Four bosons in a double well, in one dimension

Four bosons (ħ = m = 1) move in the continuum on the whole line, in the potential v(x) = −7/cosh²((x + 1)/0.75) − 6/cosh²((x − 1)/0.75). They have the Gaussian repulsion w(r) = 0.5 exp(−r²). E is the lowest level, and E′ the second level.

Bounds, including those on v, orbital energies and Onsager's cost, are rounded outwards (lower ones down, upper ones up). Gaps and the percentage recovered come from the printed numbers.

Cutting the line at ±5 with Neumann conditions can only lower E, and v ≥ −0.001 outside. With one, two, three or four particles out there, their repulsion dropped and the rest bounded as below, the energy is at least −14.453 − 0.001 = −14.454, −9.939 − 2 × 0.001 = −9.941, −5.144 − 3 × 0.001 = −5.147 or −4 × 0.001 = −0.004. So a lower bound for |x| < 5 holds on the whole line, up to −14.454.

Inside the cuts, orbitals 1 to 3 have energies of at least −5.144, −4.314, −2.161. Dropping w gives E ≥ −4 × 5.144 = −20.576.

Onsager: w is positive definite, so the four particles with countercharges 2.5 and 1.1 at −1 and 1 have energy ≥ 0, self-terms included. In place of their repulsion, v gains 2.5w(|x + 1|) + 1.1w(|x − 1|), at a cost of ½(4 + 2.5² + 1.1²)w(0) + 2.75w(2) ≤ 2.891. The new levels inside the cuts give E ≥ −4 × 4.100 − 2.891 = −19.291, recovering 70% of w's effect (about 1.83).

A preliminary trial state gives E ≤ −18.74. Bazley's inequality w ≥ P[P(w + c)⁻¹P]⁻¹P − c holds for any projection P and shift c > 0. If P keeps the orbital products with energy under the cutoff −18.74 + 6c, all others stay at or above −18.74, and a finite matrix gives the bound. Projected singly, the pairs in the orbitals (1,1,1,1), even or odd under exchange, would trade means for harmonic means:
pair | number | ⟨w⟩ | 1/⟨1/(w + 0.1)⟩ − 0.1
(1,1) even | 6 | 0.364 | 0.281
First order is about −20.576 + 6 × 0.364 ≈ −18.392. The cutoff −18.14 keeps three states and gives −18.898. The best trial state's main configurations in the first eight orbitals have these uncertified weights.
orbitals | energy | in that matrix's lowest state | in the best trial state
(1,1,1,1) | −4 × 5.144 = −20.576 | 0.5641 | 0.5220
(1,1,1,2) | −3 × 5.144 − 4.314 = −19.746 | 0.4346 | 0.4690
(1,1,2,2) | −2 × 5.144 − 2 × 4.314 = −18.916 | 0.0012 | 0.0028
(1,1,1,3) | −3 × 5.144 − 2.161 = −17.593 | left out | 0.0026
(1,2,2,2) | −5.144 − 3 × 4.314 = −18.086 | left out | 0.0014
(1,1,2,3) | −2 × 5.144 − 4.314 − 2.161 = −16.763 | left out | 0.0007
(1,1,3,3) | −2 × 5.144 − 2 × 2.161 = −14.610 | left out | 0.0003
all others | – | 0.0001 | 0.0012

Rayleigh–Ritz with walls at ±5 gives upper bounds, and gaps are relative to w's effect, 1.83.
c | cutoff | Neumann states | lower | upper | gap | time
0.1 | −18.14 | 3 | −18.90 | −18.72 | 9.8% | 30 ms
0.5 | −15.74 | 9 | −18.792 | −18.742 | 2.7% | 30 ms
1 | −12.74 | 34 | −18.7552 | −18.7468 | 0.46% | 40 ms
2 | −6.74 | 192 | −18.74854 | −18.74801 | 0.029% | 70 ms
3 | −0.74 | 696 | −18.748132 | −18.748072 | 0.0033% | 0.25 s
With fewer states, Neumann cuts at ±2 give −19.124 inside and −16.433 outside, and walls there give −18.405. Neumann cuts at ±3 give −18.750 inside and −14.589 outside, and walls there give −18.746. Altogether −18.748132 ≤ E ≤ −18.748072.

The same method encloses the other states.
state | bound without w (inside the cuts) | main orbitals and weight | lower | upper | minus E
second level | −19.746 | (1,1,1,1), 39% | −18.108201 | −18.108124 | [0.639871, 0.640008]
third level | −18.916 | (1,1,2,2), 76% | −17.718495 | −17.718408 | [1.029577, 1.029724]

Other repulsions give:
w | E | E′ − E
0.05 exp(−r²) | [−20.35609, −20.35608] | [0.75652, 0.75655]
0.125 exp(−r²) | [−20.04070, −20.04068] | [0.66200, 0.66204]
0.25 exp(−r²) | [−19.55122, −19.55118] | [0.56477, 0.56485]
0.75 exp(−r²) | [−18.09695, −18.09612] | [0.72402, 0.72595]